Energy bounds for the spin-½ Heisenberg chain with bonds from the substitution A → AB, B → AAAA

An infinite chain has spins Sₙ of length ½ (ħ = 1). A bond of type A adds −2 Sₙ·Sₙ₊₁ to H, and one of type B adds Sₙ·Sₙ₊₁. The letters are those of the infinite word that A → AB, B → AAAA generates. Bound the ground-state energy per site, e.

Bounds are rounded outwards (lower ones down, upper ones up). Gaps come from the printed bounds.

The word begins ABAAAAABABABABABAAAAABAA. The letter counts transform by [[1, 4], [1, 0]], with leading eigenvalue (1 + √17)/2, so A and B have frequencies (7 − √17)/4 and (−3 + √17)/4. Counting longer words in the substituted ones gives theirs likewise. Share each term equally among the windows of three spins that hold it. H is the sum of the windows' operators, so e is at least the mean of their lowest levels.

bonds | frequency | operator | lowest level
AA | (5 − √17)/2 | −S₁·S₂ − S₂·S₃ | −0.5
AB | (−3 + √17)/4 | −S₁·S₂ + 0.5 S₂·S₃ | (1 − 2√7)/8 ≈ −0.5364
BA | (−3 + √17)/4 | 0.5 S₁·S₂ − S₂·S₃ | (1 − 2√7)/8 ≈ −0.5364

So e ≥ −0.5205.

On four spins equal shares give −0.5204. Shares may depend on the word, if they still add up along the chain. These optimized and rounded ones do better:

bonds | frequency | operator | lowest level
AAA | (15 − 3√17)/8 | −0.5 S₁·S₂ − S₂·S₃ − 0.5 S₃·S₄ | −0.5
AAB | (5 − √17)/8 | −0.5 S₁·S₂ − 1.5 S₂·S₃ + 0.5 S₃·S₄ | −0.7632
ABA | (−3 + √17)/4 | 0 | 0
BAA | (5 − √17)/8 | 0.5 S₁·S₂ − 1.5 S₂·S₃ − 0.5 S₃·S₄ | −0.7632
BAB | (−11 + 3√17)/8 | 0.5 S₁·S₂ − 2 S₂·S₃ + 0.5 S₃·S₄ | (1 − 2√7)/4 ≈ −1.0729

So e ≥ −0.5154.

On five spins equal shares give −0.5081. These optimized and rounded ones do better:

bonds | frequency | operator | lowest level
AAAA | (5 − √17)/4 | −S₂·S₃ − S₃·S₄ | −0.5
AAAB | (5 − √17)/8 | 0 | 0
AABA | (5 − √17)/8 | −S₁·S₂ − 1.6 S₂·S₃ + 0.5 S₃·S₄ − 0.4 S₄·S₅ | −0.9969
ABAA | (5 − √17)/8 | −0.4 S₁·S₂ + 0.5 S₂·S₃ − 1.6 S₃·S₄ − S₄·S₅ | −0.9969
ABAB | (−11 + 3√17)/8 | −0.4 S₁·S₂ + 0.4 S₂·S₃ − 0.6 S₃·S₄ + 0.1 S₄·S₅ | −0.5090
BAAA | (5 − √17)/8 | 0 | 0
BABA | (−11 + 3√17)/8 | 0.1 S₁·S₂ − 0.6 S₂·S₃ + 0.4 S₃·S₄ − 0.4 S₄·S₅ | −0.5090

So e ≥ −0.5025.

From above, cut the chain into blocks in symmetrized ground states, so that cut bonds average to zero. For example, open blocks have ground energies −0.500 for A, −0.750 for B, −1.500 for AAA, −1.545 for AAB, −1.541 for ABA and −1.732 for BAB. Optimized cuts give e ≤ −0.320 for blocks of up to 2 spins, −0.399 for 4, −0.431 for 6, −0.444 for 8, −0.454 for 10, −0.461 for 12 and −0.465 for 14. With up to six, the main blocks are BAAAA (33% of the spins), AAAAB (33%) and BABAB (26%). After 7 substitutions A and B become blocks of 622 and 984 spins that tile the chain with the frequencies of A and B. On them, matrix-product states of bond dimension 16 have energies of at most −303.55 and −480.80, so the mean energy over the mean length gives e ≤ −0.4882.

In the optimized lower bounds below, each window may pass to the next any operator on their common spins, which can beat the shares printed above. A gap is the distance to −0.4882, as a fraction of |e| ≈ 0.4882.

spins | words | equal shares | gap | optimized | gap | time
3 | 3 | −0.5205 | 6.6% | −0.5205 | 6.6% | 0.07 s
4 | 5 | −0.5204 | 6.6% | −0.5154 | 5.6% | 0.2 s
5 | 7 | −0.5081 | 4.1% | −0.5022 | 2.9% | 0.3 s
6 | 10 | −0.506 | 3.6% | −0.4965 | 1.7% | 0.8 s
7 | 12 | −0.502 | 2.8% | −0.4939 | 1.2% | 1 s
8 | 14 | −0.501 | 2.6% | −0.4924 | 0.86% | 7 s

Hence −0.4924 ≤ e ≤ −0.4882. The lower bound comes from the optimized windows of eight spins in this table, by a separate certificate that is not printed.